Frustrating spins 1/2 on a cuboctahedron

All 12 sites have spin s = 1/2. H = Σ J Sᵢ·Sⱼ over 24 bonds:
J = 1 on 1–2, 1–6, 2–3, 2–8, 2–9, 3–4, 4–5, 4–9, 4–10, 5–6, 6–7, 6–11, 7–12, 8–12, 10–12, 11–12
J = x on 1–3, 1–7, 3–5, 5–11, 7–8, 8–9, 9–10, 10–11
As x rises from 0, bound the first point x* at which the ground state's total spin changes.

Bounds are rounded outwards (lower ones down, upper ones up), and the intercepts and slopes of the states' lines are rounded up. Percentages come from the printed bounds.

Write H = A + xB. For x ≤ 0, Lieb–Mattis applies to the sublattices {1,3,5,7…11} and {2,4,6,12}, of spins 8×1/2 = 4 and 4×1/2 = 2, so S = 2. Let E be the lowest energy with S = 2, and F that of the other 6 sectors. Certified diagonalization (<0.1 s) gives, at x = 0:
S | multiplets | energy ≥ | slope ⟨B⟩ ≤
0 | 132 | −4.571 | −0.234
1 | 297 | −5.124 | 0.694
2 | 275 | −5.795 | 1.762
3 | 154 | −4.056 | 1.798
4 | 54 | −1.734 | 1.907
5 | 11 | 0.999 | 2.001
The one sector left out has energy ≥ 3.999.

Split B into solvable pieces, with S(…) summing spins:
  S₃·S(1,5) ≥ −(1/2)×(1 + 1) = −1; likewise S₇·S(1,8), S₉·S(8,10) and S₁₁·S(5,10)
So B ≥ −4×1 = −4. By Weyl, F ≥ −5.124 − 4x while E's state at x = 0 gives E ≤ −5.794 + 1.762x, so x* ≥ 0.67/5.762 ≥ 0.116.

E and F are concave, so they lie above their chords and below their states' lines ⟨A⟩ + x⟨B⟩. The spin holds while one of E's lines is under F's chords, and has changed once one of F's lines is under E's chords. A coarse scan first finds the spin changed at x = 1, so start there.
x = 1: E ≥ −4.369 with line −2.912 − 1.456x, and F ≥ −5.445 (S = 0) with line −3.629 − 1.814x.
  −5.794 + 1.762x minus F's chord is −0.67 at 0 and 1.413 at 1, so x* ≥ 1×0.67/2.083 ≥ 0.32.
  −3.629 − 1.814x minus E's chord is 2.166 at 0 and −1.074 at 1, so x* ≤ 1×2.166/3.24 ≤ 0.67.
x = 0.5: E ≥ −4.943 with line −5.755 + 1.626x, and F ≥ −4.874 (S = 1) with line −4.888 + 0.03x.
  [0, 0.5] is safe: at worst, at 0.5, −4.942 < −4.874.
  −5.755 + 1.626x minus F's chord is −0.068 at 0.5 and 1.316 at 1, so x* ≥ 0.5 + 0.5×0.068/1.384 ≥ 0.524.
  −4.888 + 0.03x minus E's chord is 0.07 at 0.5 and −0.489 at 1, so x* ≤ 0.5 + 0.5×0.07/0.559 ≤ 0.563.
x = 0.58: E ≥ −4.815 with line −5.734 + 1.587x, and F ≥ −4.874 (S = 1) with line −4.862 − 0.017x.
  −5.734 + 1.587x minus F's chord is −0.0665 at 0.5 and 0.06046 at 0.58, so x* ≥ 0.5 + 0.08×0.0665/0.12696 ≥ 0.5419.
  −4.888 + 0.03x minus E's chord is 0.07 at 0.5 and −0.0556 at 0.58, so x* ≤ 0.5 + 0.08×0.07/0.1256 ≤ 0.5446.
x = 0.543: E ≥ −4.8734 with line −5.7453 + 1.606x, and F ≥ −4.8729 (S = 1) with line −4.8753 + 0.0047x.
  [0.5, 0.543] is safe: at worst, at 0.543, −4.8732 < −4.8729.
  −5.7453 + 1.606x minus F's chord is −0.000342 at 0.543 and 0.06018 at 0.58, so x* ≥ 0.543 + 0.037×0.000342/0.060522 ≥ 0.5432.
  −4.8753 + 0.0047x minus E's chord is 0.0006521 at 0.543 and −0.057574 at 0.58, so x* ≤ 0.543 + 0.037×0.0006521/0.0582261 ≤ 0.5435.

So 0.5432 ≤ x* ≤ 0.5435. The width is 0.055% of the lower end, and Weyl's bound reached 21% of that end. To first order in x, S = 0 would cross at (−4.571 + 5.795)/(1.762 + 0.234) ≈ 0.613. Classical spins start to cant near 0.500. Further diagonalization finds a ground state with S = 1 at x = 0.545; S = 0 at x = 1 and 1.5; S = 1 at x = 2; S = 0 at x = 3, 5 and 10.